The best shape of cluster for the Hubbard model on the zigzag ladder at n = 2/5

Spin-½ electrons move on an infinite one-dimensional lattice. The bonds are of two types:
  α (first neighbours): j–(j+1), with t = 1
  β (second neighbours): j–(j+2), with t = 0.5
Each site has four bonds.

  H = −Σ_bonds t T_ij + Σ_sites U d_i,

with T_ij = Σ_σ (c†_iσ c_jσ + h.c.), n_i = n_i↑ + n_i↓ and d_i = n_i↑ n_i↓. Here U = 4. There are n = 2/5 electrons per site, and e is the ground-state energy per site.

Which of these clusters of seven sites gives the highest lower bound on e?
  (a) 0 1 3 5 7 9 11
  (b) 0 2 4 5 7 9 11
  (c) 0 1 3 4 6 7 9
  (d) 0 1 3 4 5 7 9
  (e) 0 2 3 4 5 7 9
  (f) 0 1 2 3 5 6 7
  (g) 0 1 2 3 4 6 7
  (h) 0 1 2 3 4 5 7
  (i) 0 1 2 3 4 5 6

Bounds are rounded outwards (lower ones down, upper ones up). Gaps come from the printed numbers.

Averaging a ground state over the lattice's symmetries keeps its energy and gives equivalent terms equal means. So if a cluster operator h has the same total coefficient, for each type of term, as one cell of H − μ Σ n_i, then e − 0.4μ = ⟨h⟩, which is at least the lowest level λ of h over all sectors of particle number and Sᶻ. Each bound has its own best μ, and a cluster's means refer to a mixture of the lowest states of h with the right density. A cell has one α bond and one β bond, so with the sites numbered as listed, equal weights are:
cluster | bonds | shape | weight of a bond (α, β) | of a site
(a) | α 12, β 23 34 45 56 67 | path | 1, 1/5 | 1/7
(b) | α 34, β 12 23 45 56 67 | path | 1, 1/5 | 1/7
(c) | α 12 34 56, β 23 45 67 | path | 1/3, 1/3 | 1/7
(d) | α 12 34 45, β 23 35 56 67 | triangle, four dangling sites | 1/3, 1/4 | 1/7
(e) | α 23 34 45, β 12 24 35 56 67 | two triangles, three dangling sites | 1/3, 1/5 | 1/7
(f) | α 12 23 34 56 67, β 13 24 45 57 | three triangles | 1/5, 1/4 | 1/7
(g) | α 12 23 34 45 67, β 13 24 35 56 | three triangles, two dangling sites | 1/5, 1/4 | 1/7
(h) | α 12 23 34 45 56, β 13 24 35 46 67 | four triangles, one dangling site | 1/5, 1/5 | 1/7
(i) | α 12 23 34 45 56 67, β 13 24 35 46 57 | five triangles | 1/6, 1/5 | 1/7

Upper bounds come from trial states. Uncorrelated sites, filled at random so as to minimize just the on-site terms, have energy 0. A Hartree–Fock state with no appreciable local spins and about equal densities on all sites gives e ≤ −0.8909. Matrix-product states of bond dimension 16, 40 and 100 give e ≤ −0.9408, −0.9449 and −0.9456. A gap is the distance from a lower bound to −0.9456, relative to the energy 0.9456 gained over the uncorrelated sites.

Each bound is at its best μ. N lists the particle numbers in one optimal mixture, with uncertified probabilities.
cluster | equal weights | optimized weights | gap | N | seconds
(a) | −1.8863 | −1.1147 | 18% | 2 (0.204), 3 (0.792), others (0.004) | 2
(b) | −1.8736 | −1.0941 | 16% | 2 (0.20), 3 (0.80) | 2
(c) | −1.1304 | −1.0629 | 12% | 2 (0.20), 3 (0.80) | 1
(d) | −1.2388 | −1.0543 | 11% | 2 (0.20), 3 (0.80) | 2
(e) | −1.2547 | −1.0446 | 10% | 2 (0.202), 3 (0.796), others (0.002) | 2
(f) | −1.0841 | −1.0330 | 9.2% | 2 (0.20), 3 (0.80) | 2
(g) | −1.0879 | −1.0266 | 8.6% | 2 (0.20), 3 (0.80) | 2
(h) | −1.0791 | −1.0099 | 6.8% | 2 (0.207), 3 (0.786), 4 (0.007) | 2
(i) | −1.0224 | −0.9944 | 5.2% | 2 (0.20), 3 (0.80) | 1

Cluster (i) is best either way. Here a cluster with more bonds always gives the better optimized bound. Reweighting helps (b) most, by 0.7795.

The weights of (a), at μ = −2.31, round to
  h = −T_12 − 0.21 T_23 − 0.13 T_34 − 0.08 T_45 − 0.06 T_56 − 0.02 T_67 + 0.52 d_1 + 1.31 d_2 + 1.21 d_3 + 0.47 d_4 + 0.33 d_5 + 0.17 d_6 − 0.01 d_7 + 0.89 n_1 + 1.03 n_2 + 0.15 n_3 + 0.12 n_4 + 0.07 n_5 + 0.04 n_6 + 0.01 n_7.
With 0, 1, 2, … electrons the lowest levels are about 0.00, −0.14, −0.188, −0.192, −0.195, −0.170, −0.11, 0.07, 0.30, 0.69, 1.13, 1.82, 3.18, 5.62, 8.62. The proved minimum gives e ≥ −0.1951 − 2.31 × 0.4 = −1.1191. A separate certificate, not shown, has less rounded coefficients, and its own minimum over all particle numbers gives −1.1147.

The weights of (h), at μ = −1.49, round to
  h = −0.06 T_12 − 0.17 T_23 − 0.36 T_34 − 0.23 T_45 − 0.18 T_56 − 0.11 T_13 − 0.08 T_24 − 0.07 T_35 − 0.15 T_46 − 0.09 T_67 + 0.17 d_1 + 0.42 d_2 + 1.05 d_3 + 1.23 d_4 + 0.67 d_5 + 0.5 d_6 − 0.04 d_7 + 0.06 n_1 + 0.12 n_2 + 0.38 n_3 + 0.45 n_4 + 0.22 n_5 + 0.2 n_6 + 0.06 n_7.
The levels are about 0.00, −0.26, −0.416, −0.414, −0.408, −0.34, −0.22, 0.03, 0.36, 0.93, 1.62, 2.42, 3.45, 5.01, 6.98. The proved minimum gives e ≥ −0.4157 − 1.49 × 0.4 = −1.0117. A separate certificate with less rounded coefficients gives −1.0099.

For (i), at μ = −1.42, h is the sum over rows of the coefficient times the average of the operators.
operators | equal share | mean at equal shares (uncertified) | optimized coefficient, rounded
T_ij on α bonds, total −1:
  T_12, T_67 | 1/3 | 0.68 | 0.03
  T_23, T_56 | 1/3 | 0.83 | −0.39
  T_34, T_45 | 1/3 | 0.81 | −0.64
T_ij on β bonds, total −0.5:
  T_13, T_57 | 2/5 | 0.64 | −0.28
  T_24, T_46 | 2/5 | 0.65 | −0.05
  T_35 | 1/5 | 0.62 | −0.17
d_i, total 4:
  d_1, d_7 | 2/7 | 0.005 | 0.14
  d_2, d_6 | 2/7 | 0.02 | 0.47
  d_3, d_5 | 2/7 | 0.03 | 2.42
  d_4 | 1/7 | 0.03 | 0.97
n_i, total 1.42:
  n_1, n_7 | 2/7 | 0.28 | 0.07
  n_2, n_6 | 2/7 | 0.43 | 0.11
  n_3, n_5 | 2/7 | 0.46 | 0.88
  n_4 | 1/7 | 0.45 | 0.36
The levels are about 0.00, −0.27, −0.427, −0.426, −0.412, −0.35, −0.28, −0.17, 0.0005, 0.34, 0.75, 1.70, 3.10, 4.96, 6.84. The proved minimum gives e ≥ −0.4273 − 1.42 × 0.4 = −0.9953. A separate certificate with less rounded coefficients gives −0.9944. Equal weights let ⟨n_3⟩ exceed ⟨n_1⟩ by 0.18, and the optimum brings both to about 0.40.

The gap 0.0488 of (i) splits among the terms of H by the difference of their uncertified means:
term | coefficient per site | mean in the bound | in the best trial state | part of the gap
T_ij on α bonds | −1 | 0.7413 | 0.7233 | 0.018
T_ij on β bonds | −0.5 | 0.6364 | 0.5780 | 0.029
d_i | 4 | 0.0163 | 0.0167 | 0.002

Two shapes can share H, each adding its own λ. Pairing (i) with (a), (b), (c), (d), (e), (f), (g) or (h) gains nothing at this precision.

Result: −0.9944 ≤ e ≤ −0.9456, a gap of 5.2%. The lower bound comes from the separate certificate for cluster (i). The best mean-field energy found, −0.8909, is too high by 0.0547 to 0.1035.

With U tripled, the optimized bounds become (a) −1.0863, (b) −1.0567, (c) −1.0130, (d) −0.9931, (e) −0.9771, (f) −0.9655, (g) −0.9587, (h) −0.9374 and (i) −0.9214, so the lead is unchanged.